A particle in a polyomino of 14 squares

· · · A B C
· D E F G ·
· H I J · ·
K L M N · ·

A to N are unit squares. Bound the lowest eigenvalue λ of the continuum −∇² in the lettered region, with ψ = 0 on its walls. Which shared edges matter most to the lower bound?

Bounds are rounded outwards (lower ones down, upper ones up). Gaps and losses come from the printed bounds.

Enlarging the region lowers λ, so the enclosing 6×4 box gives λ ≥ π²(1/36 + 1/16) ≥ 0.8910. Rounding it into a disc of the same area 14 also lowers it (Faber–Krahn), so λ ≥ 2.4048²π/14 ≥ 1.297. Along a wall-to-wall chord of length ℓ, the kinetic energy is at least π²/ℓ² per unit probability. Summed over the axis-parallel chords through a point, 1/ℓ² is 1/16 + 1/16 = 1/8 in F and N; 1/16 + 1/9 = 25/144 in A, D, E, J, L and M; 1/9 + 1/9 = 2/9 in H and I; 1/16 + 1/4 = 5/16 in G; 1/9 + 1/4 = 13/36 in B; 1/16 + 1 = 17/16 in K; and no less in C. So λ ≥ π²/8 ≥ 1.233.

The inscribed 3×3 rectangle DEFHIJLMN gives λ ≤ 2π²/9 ≤ 2.194. A better trial state mixes the normalized ground states of two rectangles, each extended by zero: u₁ on DEFHIJLMN (3×3, level 2.194) and u₂ on ABFG (2×2, level 4.935). Where they overlap, (∫uᵢuⱼ, ∫∇uᵢ·∇uⱼ) is (0.0347, −0.242) for u₁u₂. These are rounded to the safe side, and ψ = 10u₁ + u₂ has ∫ψ² ≥ 101.694 and ∫|∇ψ|² ≤ 219.495, so λ ≤ 2.159.

Hersch's method gives each shared edge its own number p, and adds p∫ψ² over that edge to the energy on one side and −p∫ψ² on the other, which changes nothing in total. Each square then separates into intervals with these Robin coefficients at their ends (∞ at walls), and λ is at least the lowest square's level. The table gives each interval's two coefficients and its ground state, with rounded constants and coordinates measured within the square, and adds up the exact levels, each rounded down.

square | x ends: ground state | y ends: ground state | level ≥
A | (∞, 0.56): sin(1.86x) | (−1.45, ∞): sinh(1.22(1−y)) | 3.470 − 1.478 = 1.992
B | (−0.56, 2.82): sin(0.620(1−x) + 0.22) | (−0.4, ∞): sin(1.26(1−y)) | 0.383 + 1.598 = 1.981
C | (−2.82, ∞): sinh(2.80(1−x)) | (∞, ∞): sin(πy) | −7.836 + 9.869 = 2.033
D | (∞, −0.69): sin(0.935x) | (−0.6, ∞): sin(1.05(1−y)) | 0.874 + 1.108 = 1.982
E | (0.69, −0.04): cos(0.713x − 0.77) | (−0.45, ∞): sin(1.22(1−y)) | 0.508 + 1.479 = 1.987
F | (0.04, 1.37): cos(0.987x − 0.041) | (0.04, 1.45): cos(1.00y − 0.040) | 0.974 + 1.009 = 1.983
G | (−1.37, ∞): sinh(1.09(1−x)) | (∞, 0.4): sin(1.79y) | −1.196 + 3.206 = 2.010
H | (∞, −0.61): sin(1.04x) | (0.4, 0.6): cos(0.956y − 0.40) | 1.082 + 0.914 = 1.996
I | (0.61, 0.45): cos(0.984x − 0.55) | (0.67, 0.45): cos(1.01y − 0.59) | 0.968 + 1.014 = 1.982
J | (−0.45, ∞): sin(1.22(1−x)) | (0.69, −0.04): cos(0.713y − 0.77) | 1.479 + 0.508 = 1.987
K | (∞, −2.82): sinh(2.80x) | (∞, ∞): sin(πy) | −7.836 + 9.869 = 2.033
L | (2.82, −0.56): sin(0.620x + 0.22) | (∞, −0.4): sin(1.26y) | 0.383 + 1.598 = 1.981
M | (0.56, 0.6): cos(1.03x − 0.50) | (∞, −0.67): sin(0.963y) | 1.055 + 0.927 = 1.982
N | (−0.6, ∞): sin(1.05(1−x)) | (∞, −0.69): sin(0.935y) | 1.108 + 0.874 = 1.982

Hence λ ≥ 1.981, set by B and L. Subdividing tightens this. Each row below uses the optimal p on its grid for the lower bound, and Rayleigh–Ritz with piecewise biquadratic functions for the upper one. Graded parts grow as 1:3:5:… from both ends.

parts per side | numbers p | functions | lower | upper | gap/upper | time
1 | 18 | 37 | 1.986 | 2.108 | 5.8% | 7 ms
2 equal | 92 | 185 | 2.043 | 2.097 | 2.6% | 20 ms
4 equal | 408 | 817 | 2.070 | 2.093 | 1.1% | 50 ms
8 equal | 1712 | 3425 | 2.0817 | 2.0913 | 0.46% | 0.2 s
8 graded | 1712 | 3425 | 2.0852 | 2.0905 | 0.25% | 0.2 s
16 graded | 7008 | 14017 | 2.0888 | 2.0904 | 0.077% | 0.9 s

The certificate's 1.981 closes 86% of the gap between Faber–Krahn's 1.297 and the upper bound 2.0904.

The undivided squares give 1.986 with optimal p. Here one edge at a time is held at p = 0, a plain Neumann cut, and the others are re-optimized.

edge | size of its best p | λ ≥ | loss
I–M | 0.67 | 1.834 | 0.152
H–I | 0.62 | 1.848 | 0.138
A–F | 1.45 | 1.857 | 0.129
F–G | 1.38 | 1.865 | 0.121
E–I | 0.45 | 1.891 | 0.095
I–J | 0.45 | 1.894 | 0.092
K–L | 2.83 | 1.931 | 0.055
D–E or J–N | 0.68 | 1.945 | 0.041
D–H or M–N | 0.61 | 1.954 | 0.032
L–M | 0.56 | 1.957 | 0.029
H–L | 0.40 | 1.967 | 0.019
B–C | 2.83 | 1.970 | 0.016
A–B | 0.56 | 1.978 | 0.008
B–G | 0.40 | 1.981 | 0.005

No other edge costs more than the last row. The largest p, 2.83 at B–C (tied with one other), isn't the most needed: its two squares hold 0.3% of the best trial state, and those of I–M hold 45%.